Quantum free energy of three quartic wells in a row at T = 1

With ħ and Boltzmann's constant 1, H = (p_x² + p_y² + p_z²)/2 + V on the whole of space, and V = −(1/2)x² − (1/2)xy − (1/2)y² − (1/2)yz − (1/2)z² + x⁴ + y⁴ + z⁴. Bound F = −T ln Z, where Z = tr e^(−H/T).

Bounds are rounded outwards (lower ones down, upper ones up), and the gaps between them come from the printed numbers, unless stated otherwise.

Take a Gaussian state centred at 0 with covariances [3/8, 1/16, 0; 1/16, 3/8, 1/16; 0, 1/16, 3/8] in position and [13/10, −1/10, 0; −1/10, 13/10, −1/10; 0, −1/10, 13/10] in momentum. By Wick, ⟨x⁴⟩ = 27/64, ⟨y⁴⟩ = 27/64, ⟨z⁴⟩ = 27/64, ⟨x²⟩ = 3/8, ⟨xy⟩ = 1/16, ⟨y²⟩ = 3/8, ⟨yz⟩ = 1/16 and ⟨z²⟩ = 3/8, so ⟨H⟩ = 39/20 + 27/64 + 27/64 + 27/64 − 3/16 − 1/32 − 3/16 − 1/32 − 3/16 = 829/320. The covariances' product has eigenvalues (n + ½)² = (76 − 7√2)/160, 39/80, (76 + 7√2)/160, and those Bose occupations give the entropy S = Σ[(n + 1)ln(n + 1) − n ln n] ≈ 1.56503. Any state has ⟨H⟩ − TS ≥ F (Gibbs–Bogoliubov), so F ≤ 1.0256.

Oscillator states |n,m,l⟩ of frequencies 7/4, 7/4 and 7/4 have ⟨H⟩ = (24/49)n² + (24/49)m² + (24/49)l² + (423/392)n + (423/392)m + (423/392)l + 1269/784, whose lowest values are 1.619, 3.188, 3.188, 3.188, 4.756, 4.756, 4.756. By Peierls's inequality their Boltzmann factors sum to at most Z, so all those with n, m, l ≤ 9 together give F ≤ 1.0097.

From below, V = (13/14)x² − (1/2)xy + (13/14)y² − (1/2)yz + (13/14)z² − 75/49 + P with P = (x² − 5/7)² + (y² − 5/7)² + (z² − 5/7)² ≥ 0. Dropping P lowers every level, and leaves a harmonic well with floor −75/49, Hessian [13/7, −1/2, 0; −1/2, 13/7, −1/2; 0, −1/2, 13/7] and ω² = (26 − 7√2)/14, 13/7, (26 + 7√2)/14. The floor plus Σ T ln(2 sinh(ω/2T)), about −1.53061 + 0.11736 + 0.38574 + 0.57548, gives F ≥ −0.4521.

Another split, picked for its gap in a larger basis, is V = (7/2)x² − (1/2)xy + (7/2)y² − (1/2)yz + (7/2)z² − 12 + P with P = (x² − 2)² + (y² − 2)² + (z² − 2)². Now keep P, and let Π project on the harmonic well's states of few quanta. The levels of ΠHΠ bound F from above. Replacing P by the smaller PΠ(ΠPΠ)⁻¹ΠP (Bazley–Fox) bounds it from below, and changes only finitely many harmonic levels, so the rest sum exactly. Gaps are relative to the estimated mean energy above V's minimum, Δ ≈ 3.11.
quanta | states | F ≥ | F ≤ | gap/Δ | time
1 | 4 | −4.722 | 1.521 | 201% | <0.01 s
2 | 10 | −2.678 | 1.132 | 123% | <0.01 s
3 | 20 | −0.739 | 0.958 | 55% | 0.01 s
4 | 35 | 0.469 | 0.889 | 14% | 0.02 s
6 | 84 | 0.834 | 0.853 | 0.61% | 0.07 s
8 | 165 | 0.8452 | 0.8471 | 0.061% | 0.2 s
11 | 364 | 0.846009 | 0.846091 | 0.0026% | 1 s
14 | 680 | 0.8460375 | 0.8460420 | 0.00014% | 4 s
With 84 states the first levels lie in [1.5259, 1.5269], [2.78, 2.81], [3.03, 3.05], [3.25, 3.27], [4.23, 4.26], [4.48, 4.51], [4.68, 4.70]. With the first split, 84 states would leave an unrounded gap of 3.3% of Δ. That split's harmonic bound beats the first row's lower bound.

These are the bounds on F over a range of temperatures, with each simple method's parameters chosen anew.
T | harmonic: F ≥ | 680 states | Gaussian: F ≤ | Peierls: F ≤
2 | −3.652 | [−1.637, −1.635] | −1.264 | −1.374
1 | −0.453 | [0.846, 0.847] | 1.026 | 1.010
1/2 | 0.471 | [1.447, 1.448] | 1.541 | 1.552
1/4 | 0.661 | [1.523, 1.524] | 1.598 | 1.609